How many s, p, d, f and g electrons does Au²²⁺ have?

The gold ion Au²²⁺ has 57 electrons and a fixed nucleus, with H = Σᵢ(−½∇ᵢ² − 79/rᵢ) + W (continuum, nonrelativistic, atomic units), where W sums 1/rᵢⱼ over 1596 pairs. Let n count the electrons with orbital angular momentum l. Bound ⟨n⟩ in an exact ground state, of energy E.

Bounds are rounded outwards (lower ones down, upper ones up). The gap and percentages come from the printed numbers.

The Hartree–Fock determinant [Kr] 4d¹⁰ 4f¹¹ ⁴I° gives E ≤ −17671. So for any number t, a lower bound L on H + tn gives, in the ground state, t⟨n⟩ ≥ L − E ≥ L + 17671. Smearing the 57 electrons to Gaussians of width s lowers their repulsion, and their difference from a screening charge (charges q shaped like exp(−r²/a²)) has a positive Coulomb energy. Dropping that square gives Onsager's inequality W ≥ Σᵢu(rᵢ) − D, with u(r) = maxₛ[Σq erf(r/√(a² + s²))/r − 1/(√(2π)s)] and D = ΣΣqq′/√(π(a² + a′²)). That leaves independent electrons, whose lowest levels we add up. At t = 0, (q, a) = (1.6, 0.018), (6.3, 0.053), (16.1, 0.14), (32.7, 0.37) gives D ≤ 5703.71 (the unrounded sum of self-energies near 56.7, 299, 739, 1153 and cross terms near 203, 206, 159, 765, 622, 1502). At a few radii, with one term for each Gaussian and the smeared electron's self-energy last, adding the terms as rounded:

r | best s | u(r) | screened charge 79 − ru
0.01 | 0.013 | 76 + 129 + 129 + 100 − 31 = 403 | 75.0
0.02 | 0.015 | 62 + 124 + 128 + 100 − 27 = 387 | 71.3
0.05 | 0.024 | 31.4 + 97.7 + 122.8 + 98.9 − 16.6 = 334.2 | 62.3
0.1 | 0.039 | 16.0 + 61.0 + 107.8 + 96.8 − 10.2 = 271.4 | 51.9
0.2 | 0.065 | 8.0 + 31.5 + 75.1 + 89.7 − 6.1 = 198.2 | 39.4
0.5 | 0.15 | 3.20 + 12.60 + 32.18 + 60.39 − 2.66 = 105.71 | 26.1
1 | 0.37 | 1.60 + 6.30 + 16.09 + 32.48 − 1.08 = 55.39 | 23.6

Lower bounds on the filled levels of −½∇² − 79/r + u are 1s² −2733.27, 2s² −479.53, 2p⁶ −463.46, 3s² −130.94, 3p⁶ −123.10, 3d¹⁰ −108.15, 4s² −45.20, 4p⁶ −41.70, 4d¹⁰ −35.15, 4f¹¹ −26.27, so E ≥ −12269.41 − 5703.71 ≥ −17974. That gap, 303 or 1.7% of the upper bound's size, gets divided by t, so t can't be small, while a large t distorts the atom.

The term tn shifts every level of one l by t, so t > 0 bounds the count from below and t < 0 from above. Each time the screening is refitted and the levels are refilled. An l that the determinant leaves empty is only lowered. The table has the best t tried from a round series, and, if that gives information, a smaller and a larger one.

l | t | L | count
s | 150 | −17118 | ≥ 3.6
s | 300 | −16518 | ≥ 3.8
s | 700 | −15379 | ≥ 3.2
s | −20 | −18174 | ≤ 25.2
s | −50 | −18699 | ≤ 20.6
s | −100 | −20241 | ≤ 25.7
p | 50 | −17262 | ≥ 8.1
p | 100 | −16662 | ≥ 10.0
p | 200 | −15987 | ≥ 8.4
p | −20 | −18415 | ≤ 37.2
p | −50 | −19377 | ≤ 34.2
p | −100 | −21406 | ≤ 37.4
d | 50 | −17338 | ≥ 6.6
d | 100 | −16844 | ≥ 8.2
d | 200 | −16742 | ≥ 4.6
d | −20 | −18465 | ≤ 39.7
d | −50 | −19465 | ≤ 35.9
d | −100 | −21415 | ≤ 37.5
f | 3000 | −17877 | ≥ −0.1 (no information)
f | −15 | −18157 | ≤ 32.4
f | −30 | −18421 | ≤ 25.0
f | −70 | −19552 | ≤ 26.9
g | −15 | −17975 | ≤ 20.3
g | −30 | −18108 | ≤ 14.6
g | −70 | −19085 | ≤ 20.2

With the s levels raised by 300, (q, a) = (1.8, 0.019), (6.4, 0.056), (14.6, 0.14), (33.7, 0.37) gives D ≤ 5559.22 and, per electron, the lower bounds 1s² −2439.68, 2p⁶ −468.79, 2s² −184.56, 3p⁶ −126.17, 3d¹⁰ −111.60, 4p⁶ −42.81, 4d¹⁰ −36.30, 4f¹⁴ −27.42, 5p −20.74, so H + tn ≥ −10958.72 − 5559.22 ≥ −16518. Compared with t = 0, the filling has 3 more in 4f and 1 more in 5p, with 2 fewer in 3s and 2 fewer in 4s. Hence the s count is ≥ (−16518 + 17671)/300 ≥ 3.8.

With the p levels raised by 100, (q, a) = (2, 0.02), (7.1, 0.061), (18.8, 0.16), (28.6, 0.41) gives D ≤ 5567.48 and, per electron, the lower bounds 1s² −2739.04, 2s² −483.04, 2p⁶ −367.35, 3s² −133.40, 3d¹⁰ −110.67, 4s² −46.95, 4d¹⁰ −36.91, 4f¹⁴ −28.03, 3p⁶ −25.62, 5s² −22.42, 5d −18.26, so H + tn ≥ −11094.00 − 5567.48 ≥ −16662. Compared with t = 0, the filling has 3 more in 4f, 2 more in 5s and 1 more in 5d, with 6 fewer in 4p. Hence the p count is ≥ (−16662 + 17671)/100 ≥ 10.0.

With the d levels lowered by 50, (q, a) = (2.7, 0.023), (11.4, 0.08), (20.5, 0.21), (21.7, 0.8) gives D ≤ 4730.74 and, per electron, the lower bounds 1s² −2757.68, 2s² −502.17, 2p⁶ −486.31, 3d¹⁰ −180.09, 3s² −152.50, 3p⁶ −144.83, 4d¹⁰ −100.71, 5d¹⁰ −74.12, 6d⁹ −63.69, so H + tn ≥ −14733.95 − 4730.74 ≥ −19465. Compared with t = 0, the filling has 10 more in 5d and 9 more in 6d, with 2 fewer in 4s, 6 fewer in 4p and 11 fewer in 4f. Hence the d count is ≤ (−19465 + 17671)/(−50) ≤ 35.9.

Taking the best rows, and that each count lies between 0 and 57:

l | determinant | certified
s | 2 + 2 + 2 + 2 | 3.8 to 20.6
p | 6 + 6 + 6 | 10.0 to 34.2
d | 10 + 10 | 8.2 to 35.9
f | 11 | 0.0 to 25.0
g | 0 | 0.0 to 14.6

The lower bounds account for 22.0 of the 57 electrons, or 39%. The table shows a positive mean count for s, p and d, and leaves that open for f and g.